Magnetization steps of spins 3/2 on a polyhedron of 12 triangles and 3 quadrilaterals

All 11 sites have spin s = 3/2. H = Σ J Sᵢ·Sⱼ over 24 bonds:
J = 1 on the path 1–2–…–11, 1–4, 1–6, 2–6, 2–7, 2–9, 2–10, 3–10, 4–6, 4–10, 4–11, 5–8, 6–8, 8–10, 8–11
Bound the lowest energy E(S) of each total spin. With M the total Sᶻ, which M are provably the ground state's in H − hM?

Bounds on E(S) are rounded outwards (lower ones down, upper ones up), and the largest ε is rounded up. Gaps, steps and percentages come from the printed numbers.

The polarized state has E(33/2) = 24×2.25 = 54. A magnon Σ uᵢS⁻ᵢ lowers this by ε if εuᵢ = Σⱼ J sⱼ(uᵢ − uⱼ). Here Σⱼ J sⱼ is 4.5 on {1,3,5,7,9,11} and 9 on {2,4,6,8,10}, which leads to ε(ε − 9/2)²(ε² − (27/2)ε + 135/4)(ε² − (27/2)ε + 36)²(ε² − (45/2)ε + 495/4) = 0. The largest ε is the top root of ε² − (45/2)ε + 495/4, just under 12.9271. With each spin split into 2s spins 1/2, magnons are bosons whose hard cores and SᶻSᶻ repulsion (J > 0) only raise the energy, so E(33/2 − k) ≥ 54 − 12.9271k, and ε is the saturation field.

For S = 15/2, split H − (864/151)M into solvable pieces and their symmetry images, whose minima add up to a lower bound. S(A) sums the spins on the sites A, and a ⊗ b → c gives the sizes of two spins and of their sum. M′ is a piece's own M:
  (45/302) S₂·S(1,3,7) − (90/151)M′ is least at 3/2 ⊗ 9/2 → 3: (45/302)×(−33/4) − (90/151)×3 = −3645/1208 [12 images]
  (16/151) S₂·S(1,3,6,7,9,10) is least at 3/2 ⊗ 9 → 15/2: (16/151)×(−15) = −240/151; likewise S₄·S(1,3,5,6,10,11) and S₈·S(5,6,7,9,10,11)
  (8/151) S₆·S(1,5) − (36/151)M′ is least at 3/2 ⊗ 3 → 7/2: (8/151)×0 − (36/151)×(7/2) = −126/151; likewise S₆·S(1,7), S₆·S(5,7), S₁₀·S(3,9), S₁₀·S(3,11) and S₁₀·S(9,11)
  (135/604) S(1,2,6)² − (126/151)M′ is least at spin 3/2: (135/604)×(15/4) − (126/151)×(3/2) = −999/2416 [12 images]
Bonds in several pieces get their full J: 135/302 + 3×45/302 + 16/151 = 1 on 1–2; 2×135/302 + 2×8/151 = 1 on 1–6; 2×135/302 + 16/151 = 1 on 2–6 (and bonds equivalent by symmetry). The pieces' fields total 2×126/151 + 6×90/151 + 2×36/151 = 864/151 on 1, 3, 5, 7, 9, 11; 4×126/151 + 4×90/151 = 864/151 on 2, 4, 8; 6×126/151 + 3×36/151 = 864/151 on 6, 10. Subtract the squares' s(s+1) terms, 18225/604. The sum is −12×3645/1208 − 3×240/151 − 6×126/151 − 12×999/2416 − 18225/604 = −12249/151, so at M = S, E(S) ≥ −12249/151 + (864/151)S.

A moment bound minimizes ⟨H⟩ requiring only ⟨O†O⟩ ≥ 0 for spin polynomials O of a given degree (at degree 3, scalars and vectors on connected sites), and that S² acts as S(S+1) in the moments used. From degree 2 it also uses two facts about a sector's lowest state: ⟨[H, Sᵢ·Sⱼ×Sₖ]⟩ = 0, and ⟨[O, [H, O]]⟩ ≥ 0 for O = Σ c Sᵢ·Sⱼ. At S = 15/2 the sizes are 10 (<0.1 s), 181 (0.1 s) and 1560 (3 s) moments. Certified bounds on E(S), with the pieces retuned for each S:
S | multiplets | magnons ≥ | pieces ≥ | degree 1 ≥ | degree 2 ≥ | degree 3 ≥ | trial ≤
31/2 | 10 | 41.072 | 40.655 | 14.382 | 40.981 | 41.072 | 41.073
29/2 | 55 | 28.145 | 27.344 | 2.878 | 28.909 | 29.075 | 29.077
27/2 | 220 | 15.218 | 15.750 | −7.816 | 17.755 | 17.979 | 17.984
25/2 | 704 | 2.291 | 5.250 | −17.719 | 7.490 | 7.751 | 7.759
23/2 | 1892 | −10.636 | −5.250 | −26.848 | −1.917 | −1.647 | −1.636
21/2 | 4400 | −23.563 | −15.000 | −35.214 | −10.497 | −10.248 | −10.236
19/2 | 9020 | −36.490 | −22.885 | −42.829 | −18.282 | −18.076 | −18.065
17/2 | 16,500 | −49.417 | −30.609 | −46.719 | −25.289 | −25.147 | −25.139
15/2 | 27,148 | −62.344 | −38.206 | −48.669 | −31.505 | −31.470 | −31.467
13/2 | 40,348 | −75.271 | −42.750 | −49.972 | −33.854 | −33.497 | −33.457
11/2 | 54,220 | −88.199 | −47.250 | −50.584 | −35.553 | −35.318 | −35.296
9/2 | 65,680 | −101.126 | −47.250 | −50.586 | −36.595 | −36.320 | −36.052
7/2 | 71,060 | −114.053 | −47.250 | −50.027 | −36.952 | −36.667 | −36.628
5/2 | 67,232 | −126.980 | −47.250 | −48.765 | −36.646 | −36.331 | −36.057
3/2 | 52,844 | −139.907 | −47.250 | −46.814 | −35.558 | −35.303 | −35.265
1/2 | 29,150 | −152.834 | −47.250 | −44.272 | −33.438 | −33.103 | −33.018

Relative to the spectrum's width, about 54 + 36.628 = 90.628, the worst gaps to the trial energies are 132% for magnons (at S = 1/2), 16% for pieces (at S = 1/2), 29% for degree 1 (at S = 31/2), 0.65% for degree 2 (at S = 5/2) and 0.30% for degree 3 (at S = 5/2).

M = S is lowest wherever its trial energy − hS is below the lower bound − hS′ of every other spin S′. That proves these steps below saturation:
  M = 7/2 between h = 0 and −36.32 + 36.628 = 0.308
  M = 9/2 between h = −36.052 + 36.667 = 0.615 and −35.318 + 36.052 = 0.734
  M = 11/2 between h = −35.296 + 36.32 = 1.024 and −33.497 + 35.296 = 1.799
  M = 13/2 between h = −33.457 + 35.318 = 1.861 and −31.47 + 33.457 = 1.987
  M = 15/2 between h = −31.467 + 33.497 = 2.03 and −25.147 + 31.467 = 6.32
  M = 17/2 between h = −25.139 + 31.47 = 6.331 and −18.076 + 25.139 = 7.063
  M = 19/2 between h = −18.065 + 25.147 = 7.082 and −10.248 + 18.065 = 7.817
  M = 21/2 between h = −10.236 + 18.076 = 7.84 and −1.647 + 10.236 = 8.589
  M = 23/2 between h = −1.636 + 10.248 = 8.612 and 7.751 + 1.636 = 9.387
  M = 25/2 between h = 7.759 + 1.647 = 9.406 and 17.979 − 7.759 = 10.22
  M = 27/2 between h = 17.984 − 7.751 = 10.233 and 29.075 − 17.984 = 11.091
  M = 29/2 between h = 29.077 − 17.979 = 11.098 and 41.072 − 29.077 = 11.995
  M = 31/2 between h = 41.073 − 29.075 = 11.998 and 54 − 41.073 = 12.927
The widest of these, at 5/11 of the full M, spans 33% of the saturation field. With the upper and lower bounds swapped, the same test shows that S = 1/2, 3/2 and 5/2 are never lowest at any h ≥ 0.